A lower bound worked in full for cyclopropenethione (C₃H₂S) with C2–C3 at 1.6 Å, (4e, 4o)

The model geometry is planar C2v, with these bond lengths in Å: C1–S 1.62; C1–C2, C1–C3 1.43; C2–C3 1.33; C2–H1, C3–H2 1.09. Angle: H1–C2–C1 151°. From there C2–C3 is set to 1.6 Å, with the other exactly given coordinates fixed. H is the Coulomb Hamiltonian of 4 electrons in the 4 natural orbitals of a ¹A₁ CASSCF/cc-pVDZ solution, with 16 inner orbitals (9 a₁, 2 b₁, 5 b₂) kept full.

Orbitals (C2v labels; main atomic weights):
1 (a₁): σ(C2–C3); C2/C3 2p 86%, C2/C3 2s 13%
2 (b₁): π(C–C); C2/C3 2p 80%, C1 2p 12%
3 (a₂): π*(C2–C3); C2/C3 2p 100%
4 (b₂): σ*(C2–C3); C2/C3 2p 69%, C2/C3 2s 27%

With E_pq = Σ_σ a†_pσ a_qσ, and leaving out the constant energy of the nuclei and inner orbitals, H = Σ h_pq E_pq + ½ Σ (pq|rs)(E_pq E_rs − δ_qr E_ps). The integrals below, rounded to whole millihartrees (mEh), define this finite model, whose lower bounds say nothing about the continuum. Those not related to them by permutation symmetry are zero.
h₁₁ = −1959, h₂₂ = −1625, h₃₃ = −1494, h₄₄ = −1448
(11|11) = 575, (22|22) = 395, (33|33) = 486, (44|44) = 610, (11|22) = 415, (11|33) = 455, (11|44) = 574, (22|33) = 422, (22|44) = 426, (33|44) = 487
(12|12) = 28, (13|13) = 17, (14|14) = 162, (23|23) = 128, (24|24) = 20, (34|34) = 35
(12|34) = 28, (13|24) = 18, (14|23) = 110

Enclose its lowest singlet energy E by a trial state and a certificate short enough to check.

Energy bounds are rounded outwards (lower ones down, upper ones up), and floors on eigenvalues and the certificate's constant are rounded down. Gaps come from the printed energies.

The determinant Φ with occupations |2200⟩ has E₀ = 2h₁₁ + 2h₂₂ + (11|11) + (22|22) + 4(11|22) − 2(12|12) = −4594. These orthogonal functions have its spin:
E₃₂E₄₁Φ, with squared norm 4 and coupling to Φ −2(13|24) + 4(14|23) = 404
E₃₂²Φ/2, with coupling to Φ (23|23) = 128, lies −2h₂₂ + 2h₃₃ − (22|22) + (33|33) − 4(11|22) + 4(11|33) + 2(12|12) − 2(13|13) = 535 above it
E₄₁²Φ/2, with coupling to Φ (14|14) = 162
E₃₁²E₄₂²Φ/4, with coupling to Φ 0
On Φ and these, H − E₀ has the lower triangle [0; 404, 4348; 128, 384, 535; 162, 384, 0, 1117; 0, 404, 162, 128, 1684]. The coefficients 1, −0.07, −0.18, −0.12, 0.04 give E ≤ −4594 − 73.7976/1.068 ≤ −4663.09. Full CI, which is numerically exact, gives E ≤ −4666.482, so the correlation energy E₀ − E is 72.482 mEh.

On 4 electrons, H is a sum over pairs of K = (h + h′)/3 + v, where h and h′ act on the pair's two electrons and v is their repulsion. A singlet has on average 3 singlet and 3 triplet pairs. Each costs at least K's lowest eigenvalue for its spin (the D condition). The normalized pair 11 has 2×(−1959)/3 + 575 = −731.0, and 12 has (−1959 − 1625)/3 + 415 ± 28. Here are K's blocks, as rounded lower triangles, each with a floor on its eigenvalues that was proved by exact elimination.
Singlet 11, 22, 33, 44: [−731.0; 28.0, −688.3; 17.0, 128.0, −510.0; 162.0, 20.0, 35.0, −355.3] ≥ −797.3
Singlet 12, 34: [−751.7; 128.0, −458.7] ≥ −799.8
Singlet 13, 24: [−679.0; 138.0, −578.3] ≥ −775.6
Singlet 14, 23: [−399.7; 46.0, −489.7] ≥ −509.1
Triplet 12, 34: [−807.7; −92.0, −528.7] ≥ −835.4
Triplet 13, 24: [−713.0; −82.0, −618.3] ≥ −760.4
Triplet 14, 23: [−723.7; 10.0, −745.7] ≥ −749.6
So E ≥ −3×799.8 − 3×835.4 = −4905.6, a gap of 330% of the correlation energy.

Holes give the Q condition. The full shell has the Fock elements F₁₁ = −1959 + 575 + 2×415 − 28 + 2×455 − 17 + 2×574 − 162 = 1297, F₂₂ = −1625 + 395 + 2×415 − 28 + 2×422 − 128 + 2×426 − 20 = 1120, F₃₃ = −1494 + 486 + 2×455 − 17 + 2×422 − 128 + 2×487 − 35 = 1540 and F₄₄ = −1448 + 610 + 2×574 − 162 + 2×426 − 20 + 2×487 − 35 = 1919, and the energy tr(h + F) = −650. Its 4 holes have −F for h and the same repulsion, and form 3 singlet and 3 triplet pairs.
Singlet 11, 22, 33, 44: [−289.7; 28.0, −351.7; 17.0, 128.0, −540.7; 162.0, 20.0, 35.0, −669.3] ≥ −733.2
Singlet 12, 34: [−362.7; 128.0, −631.0] ≥ −682.3
Singlet 13, 24: [−473.7; 138.0, −567.0] ≥ −666.1
Singlet 14, 23: [−336.0; 46.0, −336.7] ≥ −382.4
Triplet 12, 34: [−418.7; −92.0, −701.0] ≥ −728.4
Triplet 13, 24: [−507.7; −82.0, −607.0] ≥ −653.3
Triplet 14, 23: [−660.0; 10.0, −592.7] ≥ −661.5
So E ≥ −650 − 3×733.2 − 3×728.4 = −5034.8, a gap of 508%.

Subtracting squares first does better. Let γ_pq = ⟨E_pq⟩ and Γ_pq,rs = Σ_στ ⟨a†_pσ a†_qτ a_sτ a_rσ⟩ = Γ_qp,sr = Γ_rs,pq in a real state, so that ⟨H⟩ = Σ h_pq γ_pq + ½ Σ (pr|qs) Γ_pq,rs. ‖B‖² is ⟨B†B⟩ summed over any spin components, P†_pq = a†_p↑a†_q↓ + a†_q↑a†_p↓ (one term if p = q), and σ_pq = a†_p σ a_q with Pauli's matrices.
s₁ = ‖E₁₄ + 0.55E₂₃ + 0.24E₃₂ + 0.19E₄₁‖² = 0.0361γ₁₁ + 0.0576γ₂₂ + 0.3025γ₃₃ + γ₄₄ + 1.0361Γ₁₄,₄₁ + 0.3601Γ₂₃,₃₂ + 0.38Γ₁₁,₄₄ + 0.689Γ₁₂,₄₃ + 1.1912Γ₁₃,₄₂ + 0.264Γ₂₂,₃₃
s₂ = ‖P†₂₂ + 0.67P†₁₁ + 0.21P†₃₃ + 0.14P†₄₄‖² = 1.5126 − 0.4489γ₁₁ − γ₂₂ − 0.0441γ₃₃ − 0.0196γ₄₄ + 0.22445Γ₁₁,₁₁ + 0.5Γ₂₂,₂₂ + 0.02205Γ₃₃,₃₃ + 0.0098Γ₄₄,₄₄ + 0.67Γ₁₁,₂₂ + 0.1407Γ₁₁,₃₃ + 0.0938Γ₁₁,₄₄ + 0.21Γ₂₂,₃₃ + 0.14Γ₂₂,₄₄ + 0.0294Γ₃₃,₄₄
s₃ = ‖E₁₂ + 0.79E₄₃ − 0.26E₃₄ − 0.24E₂₁‖² = 0.0576γ₁₁ + γ₂₂ + 0.6241γ₃₃ + 0.0676γ₄₄ + 1.0576Γ₁₂,₂₁ + 0.6917Γ₃₄,₄₃ − 0.48Γ₁₁,₂₂ + 1.7048Γ₁₃,₂₄ − 0.8992Γ₁₄,₂₃ − 0.4108Γ₃₃,₄₄
s₄ = ‖E₃₃ + 0.98E₂₂ − 0.98E₁₁ − 0.96E₄₄‖² = 0.9604γ₁₁ + 0.9604γ₂₂ + γ₃₃ + 0.9216γ₄₄ + 0.9604Γ₁₁,₁₁ − 1.9208Γ₁₂,₁₂ − 1.96Γ₁₃,₁₃ + 1.8816Γ₁₄,₁₄ + 0.9604Γ₂₂,₂₂ + 1.96Γ₂₃,₂₃ − 1.8816Γ₂₄,₂₄ + Γ₃₃,₃₃ − 1.92Γ₃₄,₃₄ + 0.9216Γ₄₄,₄₄
s₅ = ‖E₂₄ + 0.97E₁₃‖² = 0.9409γ₃₃ + γ₄₄ + 0.9409Γ₁₃,₃₁ + Γ₂₄,₄₂ + 1.94Γ₁₄,₃₂
s₆ = ‖σ₁₄ + 0.26σ₂₃ − 0.14σ₄₁ − 0.11σ₃₂‖² = 0.0588γ₁₁ + 0.0363γ₂₂ + 0.2028γ₃₃ + 3γ₄₄ − 2.0392Γ₁₄,₁₄ − 1.0196Γ₁₄,₄₁ − 0.1594Γ₂₃,₂₃ − 0.0797Γ₂₃,₃₂ + 0.84Γ₁₁,₄₄ + 0.5856Γ₁₂,₃₄ + 0.2928Γ₁₂,₄₃ − 1.1016Γ₁₃,₂₄ − 0.5508Γ₁₃,₄₂ + 0.1716Γ₂₂,₃₃
s₇ = ‖E₂₃ − 0.58E₁₄ + 0.1E₃₂ + 0.06E₄₁‖² = 0.0036γ₁₁ + 0.01γ₂₂ + γ₃₃ + 0.3364γ₄₄ + 0.34Γ₁₄,₄₁ + 1.01Γ₂₃,₃₂ − 0.0696Γ₁₁,₄₄ + 0.004Γ₁₂,₄₃ − 1.148Γ₁₃,₄₂ + 0.2Γ₂₂,₃₃
s₈ = ‖E₃₄ + 0.77E₂₁ + 0.31E₁₂ + 0.17E₄₃‖² = 0.5929γ₁₁ + 0.0961γ₂₂ + 0.0289γ₃₃ + γ₄₄ + 0.689Γ₁₂,₂₁ + 1.0289Γ₃₄,₄₃ + 0.4774Γ₁₁,₂₂ + 1.6454Γ₁₃,₂₄ + 0.8818Γ₁₄,₂₃ + 0.34Γ₃₃,₄₄

In ⟨H⟩ − 286.1s₁ − 66s₂ − 50s₃ − 14s₄ − 55s₅ − 47.4s₆ − 80.2s₇ − 12s₈, these coefficients change:
constant: −1.5126×66 ≥ −99.84
γ₁₁: −1959 − 0.0361×286.1 + 0.4489×66 − 0.0576×50 − 0.9604×14 − 0.0588×47.4 − 0.0036×80.2 − 0.5929×12 ≈ −1966.22
γ₂₂: −1625 − 0.0576×286.1 + 66 − 50 − 0.9604×14 − 0.0363×47.4 − 0.01×80.2 − 0.0961×12 ≈ −1642.6
γ₃₃: −1494 − 0.3025×286.1 + 0.0441×66 − 0.6241×50 − 14 − 0.9409×55 − 0.2028×47.4 − 80.2 − 0.0289×12 ≈ −1764.75
γ₄₄: −1448 − 286.1 + 0.0196×66 − 0.0676×50 − 0.9216×14 − 55 − 3×47.4 − 0.3364×80.2 − 12 ≈ −1985.27
Γ₁₁,₁₁: 287.5 − 0.22445×66 − 0.9604×14 ≈ 259.24
Γ₁₂,₁₂: 415 + 1.9208×14 ≈ 441.89
Γ₁₂,₂₁: 28 − 1.0576×50 − 0.689×12 ≈ −33.15
Γ₁₃,₁₃: 455 + 1.96×14 = 482.44
Γ₁₃,₃₁: 17 − 0.9409×55 ≈ −34.75
Γ₁₄,₁₄: 574 − 1.8816×14 + 2.0392×47.4 ≈ 644.32
Γ₁₄,₄₁: 162 − 1.0361×286.1 + 1.0196×47.4 − 0.34×80.2 ≈ −113.37
Γ₂₂,₂₂: 197.5 − 0.5×66 − 0.9604×14 ≈ 151.05
Γ₂₃,₂₃: 422 − 1.96×14 + 0.1594×47.4 ≈ 402.12
Γ₂₃,₃₂: 128 − 0.3601×286.1 + 0.0797×47.4 − 1.01×80.2 ≈ −52.25
Γ₂₄,₂₄: 426 + 1.8816×14 ≈ 452.34
Γ₂₄,₄₂: 20 − 55 = −35
Γ₃₃,₃₃: 243 − 0.02205×66 − 14 ≈ 227.54
Γ₃₄,₃₄: 487 + 1.92×14 = 513.88
Γ₃₄,₄₃: 35 − 0.6917×50 − 1.0289×12 ≈ −11.93
Γ₄₄,₄₄: 305 − 0.0098×66 − 0.9216×14 ≈ 291.45
Γ₁₁,₂₂: 28 − 0.67×66 + 0.48×50 − 0.4774×12 ≈ 2.05
Γ₁₁,₃₃: 17 − 0.1407×66 ≈ 7.71
Γ₁₁,₄₄: 162 − 0.38×286.1 − 0.0938×66 − 0.84×47.4 + 0.0696×80.2 ≈ 12.86
Γ₁₂,₃₄: 36 − 0.5856×47.4 ≈ 8.24
Γ₁₂,₄₃: 220 − 0.689×286.1 − 0.2928×47.4 − 0.004×80.2 ≈ 8.68
Γ₁₃,₂₄: 56 − 1.7048×50 + 1.1016×47.4 − 1.6454×12 ≈ 3.23
Γ₁₃,₄₂: 220 − 1.1912×286.1 + 0.5508×47.4 + 1.148×80.2 ≈ −2.62
Γ₁₄,₂₃: 56 + 0.8992×50 − 0.8818×12 ≈ 90.38
Γ₁₄,₃₂: 36 − 1.94×55 = −70.7
Γ₂₂,₃₃: 128 − 0.264×286.1 − 0.21×66 − 0.1716×47.4 − 0.2×80.2 ≈ 14.44
Γ₂₂,₄₄: 20 − 0.14×66 = 10.76
Γ₃₃,₄₄: 35 − 0.0294×66 + 0.4108×50 − 0.34×12 ≈ 49.52
Sharing each, unrounded, among its equal moments gives new integrals, and a new K.
Singlet 11, 22, 33, 44: [−792.33; 2.05, −792.96; 7.71, 14.44, −721.41; 12.86, 10.76, 49.52, −740.61] ≥ −795.97
Singlet 12, 34: [−794.20; 8.46, −748.06] ≥ −795.71
Singlet 13, 24: [−795.96; 0.30, −791.95] ≥ −795.99
Singlet 14, 23: [−786.21; 9.84, −785.92] ≥ −795.91
Triplet 12, 34: [−727.90; −0.22, −724.19] ≥ −727.92
Triplet 13, 24: [−726.47; 2.93, −721.95] ≥ −727.92
Triplet 14, 23: [−559.48; 80.54, −681.42] ≥ −721.47
So E ≥ −99.84 − 3×795.99 − 3×727.92 = −4671.57, a gap of 7.0%, and with the short trial state −4671.57 ≤ E ≤ −4663.09.

What each square buys, with the weights optimized afresh each time:
square | E ≥ with those up to it | E ≥ with all but it
s₁ | −4750.2 | −4860.8
s₂ | −4725.3 | −4712.7
s₃ | −4705.7 | −4705.5
s₄ | −4685.6 | −4697.7
s₅ | −4682.9 | −4684.9
s₆ | −4677.7 | −4682.9
s₇ | −4672.8 | −4677.7
s₈ | −4670.9 | −4672.8

A semidefinite program over all squares of aa, a†a† and a†a (DQG) certifies −4668.93 (a gap of 3.4%, in 0.03 s). Adding T1 and T2′, the sums of two squares of cubic operators whose three-electron terms cancel, gives −4666.947 (a gap of 0.64%, in 0.06 s).